Inner projections for two particles on a sphere, with dipolar repulsion

Two spin-½ fermions on the surface of a sphere in ℝ³ have H = −½(∇₁² + ∇₂²) + V, with V = 5/r³ along the chord r, for unit radius. E is the second level of symmetry ¹Fᵉ, whose states are functions of r times (ζ₁z₂ − ζ₂z₁)(ζ₁² − ζ₂²), with ζ = x + iy.

Bounds are rounded outwards (lower ones down, upper ones up). Gaps come from the printed numbers.

Write the state as f(r) times the free state with orbital momenta 1 and 3. On f, H = 7 + K + V, and means ⟨…⟩ have the weight r⁵(4 − r²)² on [0, 2]. Here Krᵏ = ¼k(k + 10) rᵏ − k(k + 4) rᵏ⁻², so Kr = −5/r + (11/4)r and Kr² = −12 + 6r². Its levels are 0, 6, 14, 24, … ⟨Krᵏ⟩ = 0 and ⟨r⟩ = 320/231 give ⟨r⁻¹⟩ = 16/21, ⟨r²⟩ = 2, ⟨r³⟩ = 1280/429, ⟨r⁴⟩ = 32/7, ⟨r⁵⟩ = 1024/143, ⟨r⁶⟩ = 80/7 and ⟨r⁷⟩ = 4096/221.

Schwarz's inequality gives V ≥ |g⟩⟨g|/⟨g²/V⟩ for any g. Choosing g = (K − ε)f makes this weaker repulsion solvable: it lifts as many of K's levels above ε as the quadratic form G = ⟨fg⟩ + ⟨g²/V⟩ has negative directions. Try f = 1 − (1/2)r², with Kf = 6 − 3r² and 1/V = r³/5:
⟨f²⟩ = ⟨1 − r² + (1/4)r⁴⟩ = 1 − 2 + 8/7 = 1/7
⟨r³f²⟩ = ⟨r³ − r⁵ + (1/4)r⁷⟩ = 1280/429 − 1024/143 + 1024/221 = 256/561.
So G = (256/2805)(ε − 6)² − (1/7)(ε − 6), negative from 6.000 to 7.565. Hence E − 7 ≥ 7.565.

At ε = 9.34, one of two levels must be lifted:
f = 1 − 3.07r + 1.59r²
g = 15.35/r − 28.42 + 20.2313r − 5.3106r²
⟨fg⟩ ≈ −0.3428164
⟨g²/V⟩ ≈ 0.3427829.
G ≈ −0.0000335 < 0, so E − 7 ≥ 9.34. Bazley's projection on 2, 3, 4, 8 and 16 of K's eigenfunctions gives 8.327, 9.293, 9.468, 9.51353 and 9.5136771.

Building f from the first n of 1, r, r², …, with Rayleigh–Ritz in the same, encloses E − 7. Gaps are relative to V's shift of this level, about 3.51.
n | lower | upper | gap | time
3 | 9.34 | 9.63 | 8.3% | 10 ms
4 | 9.5110 | 9.5165 | 0.16% | 20 ms
6 | 9.51350 | 9.51376 | 0.0074% | 20 ms
8 | 9.5136824 | 9.5136877 | 0.00015% | 30 ms
12 | 9.51368487 | 9.51368518 | 8.8×10⁻⁶% | 70 ms
16 | 9.5136850792 | 9.5136850822 | 8.5×10⁻⁸% | 0.12 s
So 16.5136850792 ≤ E ≤ 16.5136850822.